Bounds on the spread of a 4a′ hole in fluoramine

Fluoramine, NH₂F, has the mirror plane yz, with z pointing from N to F and the NH₂ bisector tilted by ω from −z towards +y. It has N–H = 1.03 Å, N–F = 1.42 Å, ∠HNH = 104° and ω = 70°. Ĥ is the Coulomb Hamiltonian of 12 electrons (6 more are frozen) in 9 orbitals: 4a′² 1a″² 5a′² 6a′² 2a″² 7a′² of Hartree–Fock (RHF) in cc-pVDZ, and the 3 virtual combinations closest to the STO-3G space. Its rounded integrals define a finite-basis problem, not the continuum one. Energies are in eV, with totals counted from E(RHF) = −154.971 Eh. The Fock levels are 4a′ −30.68 (57% on N), 1a″ −19.89 (40% on N), 5a′ −18.83 (66% on F), 6a′ −17.66 (74% on F), 2a″ −15.67 (63% on F), 7a′ −12.57 (75% on N), 8a′ 10.21 (63% on N), 9a′ 14.81 (60% on H) and 3a″ 15.29 (58% on H). Percentages are uncertified weights of orbitals on sets of like atoms and, below, of vectors in excitations i → a of the RHF determinant (only the largest are listed).

ψ is the lowest of 1292 ¹A′ states (in Cs). An electron is suddenly removed from 4a′. Bound the probability F(t) that the ion is left less than t above ψ, from k Lanczos steps on the normalized hole state. Their diagonal and off-diagonal elements a_k and b_k are fixed by its first 2k energy moments (ψ comes from an untimed, verified diagonalization). Bounds are rounded outwards. Widths are taken from the printed bounds; other table entries, intermediate steps and diagnostics use unrounded values.

The 4a′ spin orbital has occupation 0.9936, and its hole spreads over 3048 ²A′ states with mean a₁ = 30.935, against Koopmans' 30.68. The variance, b₁² = 6.047², is 17% 4a′² → 9a′, 13% 4a′ 1a″ → 3a″ and 7.2% 4a′ 6a′ → 8a′. By Cantelli, F(23) ≤ 6.047²/(6.047² + 7.935²) ≈ 0.368 and F(47) ≥ 16.065²/(6.047² + 16.065²) ≈ 0.875.

With a₂ = 50.510 and b₂ = 15.963, the orthonormal polynomials at t = 35 are p₁ = 4.065/6.047 = 0.6722 and p₂ = (−15.510×0.6722 − 6.047)/15.963 = −1.0319. So a line at 35 can hold at most 1/(1 + 0.6722² + 1.0319²) ≈ 0.398. It does so when the Lanczos matrix is extended to 3×3 with the diagonal element 35 − 15.963×0.6722/(−1.0319) ≈ 45.4, which gives the rounded weights 0.5840 at 27.1, 0.3974 at 35 and 0.0187 at 64.8. By the Chebyshev–Markov–Stieltjes inequalities, its weight below t, without and with that line, encloses the true one: F(35) is in [0.583, 0.982]. No gap is needed.

The chain goes on with (a, b) = (54.5, 21.5), (70.3, 28.6), …, and 32 steps take 240 ms. The table bounds F(t), and its last row the most that any cell of a fine partition of the energy axis can hold:
t | k = 1 | k = 2 | k = 4 | k = 8 | k = 16 | k = 32
23 | [0, 0.368] | [0, 0.160] | [0, 0.086] | [0, 0.041] | [0, 0.027] | [0.001, 0.017]
27 | [0, 0.703] | [0, 0.569] | [0, 0.548] | [0, 0.481] | [0.003, 0.405] | [0.016, 0.286]
29 | [0, 0.908] | [0, 0.906] | [0.024, 0.845] | [0.098, 0.784] | [0.177, 0.746] | [0.293, 0.709]
31 | [0, 1] | [0.101, 0.970] | [0.224, 0.935] | [0.388, 0.862] | [0.493, 0.806] | [0.586, 0.763]
33 | [0.104, 1] | [0.382, 0.977] | [0.448, 0.966] | [0.542, 0.930] | [0.608, 0.880] | [0.681, 0.804]
35 | [0.310, 1] | [0.583, 0.982] | [0.613, 0.976] | [0.650, 0.968] | [0.684, 0.953] | [0.724, 0.902]
39 | [0.639, 1] | [0.770, 0.990] | [0.805, 0.984] | [0.853, 0.978] | [0.886, 0.975] | [0.932, 0.970]
47 | [0.875, 1] | [0.887, 1] | [0.928, 0.992] | [0.951, 0.985] | [0.963, 0.980] | [0.967, 0.977]
any one line | ≤ 1 | ≤ 0.96 | ≤ 0.83 | ≤ 0.73 | ≤ 0.67 | ≤ 0.59

Diagonalization (uncertified) finds the main lines 0.050 at 27.43 (47% 7a′² → 9a′), 0.43 at 27.93 (41% 4a′ hole), 0.12 at 29.62 (49% 2a″ 7a′ → 3a″) and 0.053 at 30.71 (23% 2a″ 7a′ → 3a″). The widest interval left, at t = 29, is 0.62 eV from the line at 29.62. No line has half the weight, but 32 steps do not prove it.

For each hole, the same bounds on F at a window's two ends bound the weight in it:
hole | occupation | a₁ | b₁ | k | heaviest Ritz line | window | weight in it
4a′ | 0.994 | 30.94 | 6.05 | 32 | 0.464 at 27.56 | 26 to 30 | [0.374, 0.732]
1a″ | 0.992 | 20.33 | 6.40 | 32 | 0.809 at 18.26 | 16 to 20 | [0.824, 0.851]
5a′ | 0.990 | 19.49 | 6.80 | 32 | 0.595 at 17.62 | 16 to 20 | [0.589, 0.619]
6a′ | 0.987 | 18.48 | 6.81 | 32 | 0.582 at 15.69 | 14 to 18 | [0.872, 0.900]
2a″ | 0.994 | 16.20 | 6.84 | 32 | 0.877 at 14.12 | 12 to 16 | [0.876, 0.878]
7a′ | 0.993 | 12.75 | 7.27 | 32 | 0.934 at 10.91 | 9 to 13 | [0.933, 0.934]